Barta bounds for the 2sσ level of AlH¹³⁺ at R = 1

An electron in ℝ³ has H = −½Δ − 13/r_A − 1/r_B in atomic units, with A and B fixed 1 apart. With ξ = r_A+r_B and η = r_B−r_A, 2sσ is f(ξ)g(η), where f has one node and g has no node. We enclose its energy E without any integral.

Bounds are rounded outwards (lower ones down, upper ones up). Gaps come from the printed bounds.

For E = −2p², 2r_Ar_B(H−E) acts on fg as the sum of
X = −(ξ²−1)∂² − 2ξ∂ + p²(ξ²−1) − 14ξ and Y = −(1−η²)∂² + 2η∂ + p²(1−η²) − 12η.
X's second eigenvalue α and Y's lowest β grow with p and cancel at 2sσ, so α + β ≥ 0 at some p proves E ≥ −2p². Barta's inequality, applied between the nodes, keeps them within the ranges of Xf/f and Yg/g for trial functions with the right numbers of nodes. These ratios have poles unless Xf and Yg vanish at the nodes.

From below, take p = 3.32, t = (ξ−1)/(ξ+1) in [0,1), and f = (ξ+1)^(1.11) e^(−3.32ξ)h(t). Then Xf/f has the term (6.64×2.11 − 14)ξ ≥ 0.0104, and the rest is −8.4804 − 1.2321t − [t(1−t)²h″ + (1 − 13.06t − 1.22t²)h′]/h. Put h = (t−0.076)exp(∫v dt) with v ≈ −0.0030, which makes Xf vanish at 0.076. That makes the rest
4.6805 − 0.0633t + 0.0024t² − (9×10⁻⁶)t³,
which runs from 4.6805 at t = 0 to 4.6195 at 1. Adding the ξ term's 0.0104, α ≥ 4.629.
Put g = exp(∫v dη) with v = 3.97 − 0.37η + 0.1η². Then Yg/g = 11.0224 − 12η − 11.0224η² − (1−η²)(15.3909 − 2.7378η + 0.9309η² − 0.074η³ + 0.01η⁴) + 2η(3.97 − 0.37η + 0.1η²)
= −4.3685 − 1.3222η + 2.6976η² − 2.4638η³ + 0.9209η⁴ − 0.074η⁵ + 0.01η⁶,
whose turning and end values are 3.1200 at η = −1, −4.6089 at 0.58 and −4.6000 at 1. So β ≥ −4.609, α + β ≥ 0.02, and E ≥ −2(3.32)² ≥ −22.05. Here and below, coefficients are shown rounded, but each step and value uses the exact ones.

From above, take p = 3.303, and f = (ξ+1)^(1.119) e^(−3.303ξ)h(t). Then Xf/f has the term (6.606×2.119 − 14)ξ ≤ −0.001886, and the rest is −8.5111 − 1.2522t − [t(1−t)²h″ + (1 − 12.974t − 1.238t²)h′]/h. Put h = (t−0.0765)exp(∫v dt) with v ≈ −0.0019, which makes Xf vanish at 0.0765. That makes the rest
4.5627 − 0.0456t + 0.0014t² − (3×10⁻⁶)t³,
which runs from 4.5627 at t = 0 to 4.5185 at 1. Adding the ξ term's −0.001886, α ≤ 4.561.
Put g = exp(∫v dη) with v = 4.896 − 2.286η + 1.104η². Then Yg/g = 10.9098 − 12η − 10.9098η² − (1−η²)(21.6848 − 20.1765η + 16.0362η² − 5.0475η³ + 1.2188η⁴) + 2η(4.896 − 2.286η + 1.104η²)
= −10.7750 + 17.9685η − 9.8332η² − 12.9210η³ + 14.8173η⁴ − 5.0475η⁵ + 1.2188η⁶,
whose turning and end values are −4.5720 at η = −1, −19.9384 at −0.59, −4.5717 at 0.77, −4.6010 at 0.93 and −4.5720 at 1. So β ≤ −4.571, α + β ≤ −0.01, and E ≤ −2(3.303)² ≤ −21.81.

At p = 3.32, α's floor 4.629 becomes −10.80 with the node 0.076 at 0.066 and 2.23 with the node 0.076 at 0.086. At p = 3.32, β's floor −4.609 becomes −12.54 without the coefficient 3.97, −5.79 without the coefficient −0.37 and −4.80 without the coefficient 0.1. Without (ξ+1)^(1.11), Xf/f would fall like −7.36ξ and give no bound.

Tuning p, the nodes and the polynomials in the two exponents, of the listed degrees in t and η, gives these bounds on E. It starts from a fit to the finite-difference results below. The slack is how far the floors lie under α and β at the true p.
degrees | lower | upper | gap/(−E) | slack under α, β | time
1, 0 | −37.3 | −5.0 | 147% | 8×10⁻⁵, 7 | 70 ms
1, 1 | −22.0 | −15.0 | 32% | 8×10⁻⁵, 0.05 | 60 ms
2, 2 | −21.94 | −21.26 | 3.1% | <10⁻⁶, 0.006 | 60 ms
2, 3 | −21.930 | −21.846 | 0.38% | <10⁻⁶, 0.0009 | 70 ms
3, 4 | −21.929 | −21.917 | 0.055% | <10⁻⁶, 0.0002 | 0.1 s
4, 6 | −21.92811 | −21.92752 | 0.0027% | <10⁻⁶, 6×10⁻⁵ | 0.1 s
5, 8 | −21.928058 | −21.928013 | 0.00021% | <10⁻⁶, 6×10⁻⁶ | 0.1 s

Finite differences, uncertified, give E ≈ −21.9281 and α = −β ≈ 4.617, with f vanishing at t ≈ 0.076. At degree 3, the best Yg/g touches its floor at 0.58 (weight 0.18) and 0.93 (weight 0.82), the weights being the Lagrange multipliers of the search for the highest floor. As a distribution these have ⟨η⟩ = 0.87 and ⟨η²⟩ = 0.77, against the true 0.87 and 0.77.